Building a superpotential for a sum of two powers, one function at a time

In the continuum in three dimensions, H = −∇² + V(r) (ħ = 1, mass ½), with V(r) = r − 15/r. Bound the lowest level E with ℓ = 3 and with ℓ = 6 by factorizing H. Errors are relative to the kinetic energy.

Bounds are rounded outwards (lower ones down, upper ones up). Errors come from the printed numbers, unless stated otherwise; those marked "under" are worst cases, rounded up.

For ℓ = 3 and any φ(r), let A = d/dr − 4/r + φ. On reduced radial functions H = A†A + L, where L = V + φ′ + 8φ/r − φ², so E ≥ inf L (Barta), as A†A ≥ 0. If the solution of Au = 0 has a finite norm and energy, it gives the upper bound ⟨L⟩. Maximizing inf L is a convex problem. Of 32 candidate terms, each step adds the one that does best and can be rounded and proved in interval arithmetic, with near ties going to the shorter formula. A few of the others, picked by rank, are compared with it, using unrounded and uncertified optima. The tables give each step's bounds, L at a few radii, and the time to round and prove the lower bound. Errors are measured from the middle of the node count's interval.

1. Alone, √(5 + r) leaves an error of 0.68%. Using a constant instead would make it 5.7 times as large, and using 1/(5 + r) instead would make it 15 times as large. With φ = 0.87√(5 + r), L = −15/r − 3.7845 + 0.2431r + 6.96√(5 + r)/r + 0.435/√(5 + r) ≥ −1.431, tightest at r ≈ 1.8. Here u = r⁴ exp(−0.58(5 + r)^(3/2)).
2. Adding r/√(25 + r²) removes 93% of the error. That gain would be 98% as large with e^(−0.2r), 79% with r e^(−0.04r²) and under 1% with 1/r. With φ = 0.8386√(5 + r) + 0.234r/√(25 + r²), L = −15/r − 3.5162498 + 0.29675004r + 6.7088√(5 + r)/r − 0.3924648r√(5 + r)/√(25 + r²) + 0.4193/√(5 + r) + 2.106/√(25 + r²) − 0.054756r²/(25 + r²) − 0.234r²/(25 + r²)^(3/2) ≥ −1.3975, tightest at r ≈ 2.0. Here u = r⁴ exp(−4193(5 + r)^(3/2)/7500 − 0.234√(25 + r²)).
3. Adding r e^(−0.04r²) removes 96% of the error. That gain would be 92% as large with r/(25 + r²), 57% with 1/(2 + r) and 43% with √(0.5 + r). With φ = 0.8394√(5 + r) + 0.33r/√(25 + r²) − 0.021498r e^(−0.04r²), φ′ = 0.4197/√(5 + r) + 8.25/(25 + r²)^(3/2) + 0.00085992(2r² − 25)e^(−0.04r²) and L ≥ −1.395148, tightest at r ≈ 1.4 and 2.7.

A validated node count gives −1.39506209 < E < −1.39506207, with a kinetic energy near 5.26.
step | lower | error | upper | error | L(0.7) | L(1.3) | L(1.9) | L(2.5) | L(4) | time
1 | −1.431 | 0.68% | −1.39462 | 0.0084% | −1.122 | −1.396 | −1.429 | −1.394 | −1.197 | 10 ms
2 | −1.3975 | 0.046% | −1.3950527 | 0.00018% | −1.3947 | −1.3954 | −1.3974 | −1.3954 | −1.3501 | 40 ms
3 | −1.395148 | 0.0016% | −1.395062070 | under 4×10⁻⁷% | −1.39273 | −1.395139 | −1.395102 | −1.395138 | −1.394563 | 60 ms

Refitting without one term multiplies the final unrounded error by ∞ (√(5 + r)), 110 (r/√(25 + r²)) and 29 (r e^(−0.04r²)). At step 3 the dual optimum (uncertified), the lowest-energy distribution that these terms can't rule out, puts probabilities 0.5274 and 0.4726 at r ≈ 1.355 and 2.577. Its ⟨r⟩ ≈ 1.93 and ⟨V⟩ ≈ −6.66 compare with the true 1.93 and −6.66.

For ℓ = 6, L = V + φ′ + 14φ/r − φ².

1. Alone, √(2 + r) leaves an error of 0.91%. Using a constant instead would make it 6.1 times as large, and using 1/(10 + r) instead would make it 10 times as large. With φ = 0.83√(2 + r), L = −15/r − 1.3778 + 0.3111r + 11.62√(2 + r)/r + 0.415/√(2 + r) ≥ 3.388, tightest at r ≈ 3.5. Here u = r⁷ exp(−83(2 + r)^(3/2)/150).
2. Adding r/(4 + r²) removes 95% of the error. That gain would be 99.6% as large with r e^(−0.5r). With φ = 0.894√(2 + r) − 0.678r/(4 + r²), L = −15/r − 1.598472 + 0.200764r + 12.516√(2 + r)/r + 0.447/√(2 + r) + 1.212264r√(2 + r)/(4 + r²) − 10.17/(4 + r²) + 0.896316r²/(4 + r²)² ≥ 3.4226, tightest at r ≈ 2.6 and 4.2. Here u = r⁷ (4 + r²)^(0.339) exp(−0.596(2 + r)^(3/2)).
3. Adding r/√(1 + r²) removes 29% of the error. That gain would be 91% as large with r e^(−0.04r²). With φ = 0.97√(2 + r) − 0.33r/(4 + r²) − 0.2625r/√(1 + r²), φ′ = 0.485/√(2 + r) + 0.33(2 + r)(r − 2)/(4 + r²)² − 0.2625/(1 + r²)^(3/2) and L ≥ 3.4231, tightest at r ≈ 2.9 and 4.5.

A validated node count gives 3.42431980 < E < 3.42431981, with a kinetic energy near 3.98.
step | lower | error | upper | error | L(2) | L(2.9) | L(3.7) | L(4.5) | L(6) | time
1 | 3.388 | 0.91% | 3.4254 | 0.027% | 3.572 | 3.409 | 3.391 | 3.435 | 3.613 | 9 ms
2 | 3.4226 | 0.043% | 3.4243272 | 0.00019% | 3.4335 | 3.4234 | 3.4233 | 3.4230 | 3.4445 | 30 ms
3 | 3.4231 | 0.031% | 3.4243268 | 0.00018% | 3.4448 | 3.4231 | 3.4236 | 3.4231 | 3.4290 | 90 ms

At step 3 the dual optimum (uncertified), the lowest-energy distribution that these terms can't rule out, puts probabilities 0.485 and 0.515 at r ≈ 2.88 and 4.47. Its ⟨r⟩ ≈ 3.70 and ⟨V⟩ ≈ −0.555 compare with the true 3.70 and −0.557.

These factorizations alone put the excitation energy between 4.8181 and 4.8195.